Lattice gas on a chain with the infinite-range repulsion 81(2/3)ʳ

Each site of an infinite chain holds at most one classical particle, and every pair at distance r costs V(r) = 81(2/3)ʳ. Bound the least energy per site, E₀, over all configurations of density θ = 3/14, 3/13, 5/11, 6/13 or 6/11.

Bounds, including those on the terms of a sum, are rounded outwards (lower ones down, upper ones up). Values marked “about” are rounded to the nearest, and percentages come from the printed numbers.

Number the particles along the chain. The distance from one to its k-th successor is an integer with mean k/θ. If a potential U is convex, Jensen's inequality says that it costs least when that distance takes only the two nearest integers. Summing over k gives Hubbard's lower bound. Here V is convex, with second differences 6, 4, 8/3, …, so take U = V.

At θ = 3/14, k = 1 to 3 cost at least (U(4) + 2U(5))/3 ≥ 12.44444, (2U(9) + U(10))/3 ≥ 1.87288 and U(14) ≥ 0.27746 per particle. Each further 3 in k adds 14 to the distances, and all those terms add at least 0.05016. The sum, times θ, gives E₀ ≥ 3.1382. Particles at ⌊k/θ⌋ repeat 10001000010000 and have just these distances, so they are a ground state, and the same series, rounded up, gives E₀ ≤ 3.1383. Allowing real distances k/θ would give about 3.0809, which is 1.8% below that, and keeping only k = 1 would give 2.6666, or 15% below. The bound has a kink in θ wherever k/θ is an integer r, so the chemical potential jumps by Σ r[V(r−1) − 2V(r) + V(r+1)], here over r = 14, 28, …, which is about 0.652.

At θ = 3/13, k = 1 to 3 cost at least (2U(4) + U(5))/3 ≥ 14.22222, (U(8) + 2U(9))/3 ≥ 2.45816 and U(13) ≥ 0.41619 per particle. Each further 3 in k adds 13 to the distances, and all those terms add at least 0.08829. The sum, times θ, gives E₀ ≥ 3.9657. Particles at ⌊k/θ⌋ repeat 1000100010000 and have just these distances, so they are a ground state, and the same series, rounded up, gives E₀ ≤ 3.9658. Allowing real distances k/θ would give about 3.8982, which is 1.7% below that, and keeping only k = 1 would give 3.2820, or 17% below. The jump in chemical potential is a sum over r = 13, 26, …, which is about 0.911.

At θ = 5/11, k = 1 to 5 cost at least (4U(2) + U(3))/5 = 33.6, (3U(4) + 2U(5))/5 ≥ 13.8666, (2U(6) + 3U(7))/5 ≥ 5.6888, (U(8) + 4U(9))/5 ≥ 2.3176 and U(11) ≥ 0.9364 per particle. Each further 5 in k adds 11 to the distances, and all those terms add at least 0.6597. The sum, times θ, gives E₀ ≥ 25.940. Particles at ⌊k/θ⌋ repeat 10101010100 and have just these distances, so they are a ground state, and the same series, rounded up, gives E₀ ≤ 25.941. Allowing real distances k/θ would give about 25.567, which is 1.4% below that, and keeping only k = 1 would give 15.272, or 41% below. The jump in chemical potential is a sum over r = 11, 22, …, which is about 1.76.

At θ = 6/13, k = 1 to 6 cost at least (5U(2) + U(3))/6 = 34, (2U(4) + U(5))/3 ≥ 14.2222, (U(6) + U(7))/2 ≥ 5.9259, (U(8) + 2U(9))/3 ≥ 2.4581, (U(10) + 5U(11))/6 ≥ 1.0144 and U(13) ≥ 0.4161 per particle. Each further 6 in k adds 13 to the distances, and all those terms add at least 0.2997. The sum, times θ, gives E₀ ≥ 26.924. Particles at ⌊k/θ⌋ repeat 1010101010100 and have just these distances, so they are a ground state, and the same series, rounded up, gives E₀ ≤ 26.925. Allowing real distances k/θ would give about 26.565, which is 1.3% below that, and keeping only k = 1 would give 15.692, or 42% below. The jump in chemical potential is a sum over r = 13, 26, …, which is about 0.911.

At θ = 6/11, k = 1 to 6 cost at least (U(1) + 5U(2))/6 = 39, (U(3) + 2U(4))/3 ≥ 18.6666, (U(5) + U(6))/2 ≥ 8.8888, (2U(7) + U(8))/3 ≥ 4.2139, (5U(9) + U(10))/6 ≥ 1.9899 and U(11) ≥ 0.9364 per particle. Each further 6 in k adds 11 to the distances, and all those terms add at least 0.8619. The sum, times θ, gives E₀ ≥ 40.667. Particles at ⌊k/θ⌋ repeat 11010101010 and have just these distances, so they are a ground state, and the same series, rounded up, gives E₀ ≤ 40.668. Allowing real distances k/θ would give about 40.057, which is 1.5% below that, and keeping only k = 1 would give 21.272, or 48% below. The jump in chemical potential is a sum over r = 11, 22, …, which is about 1.76.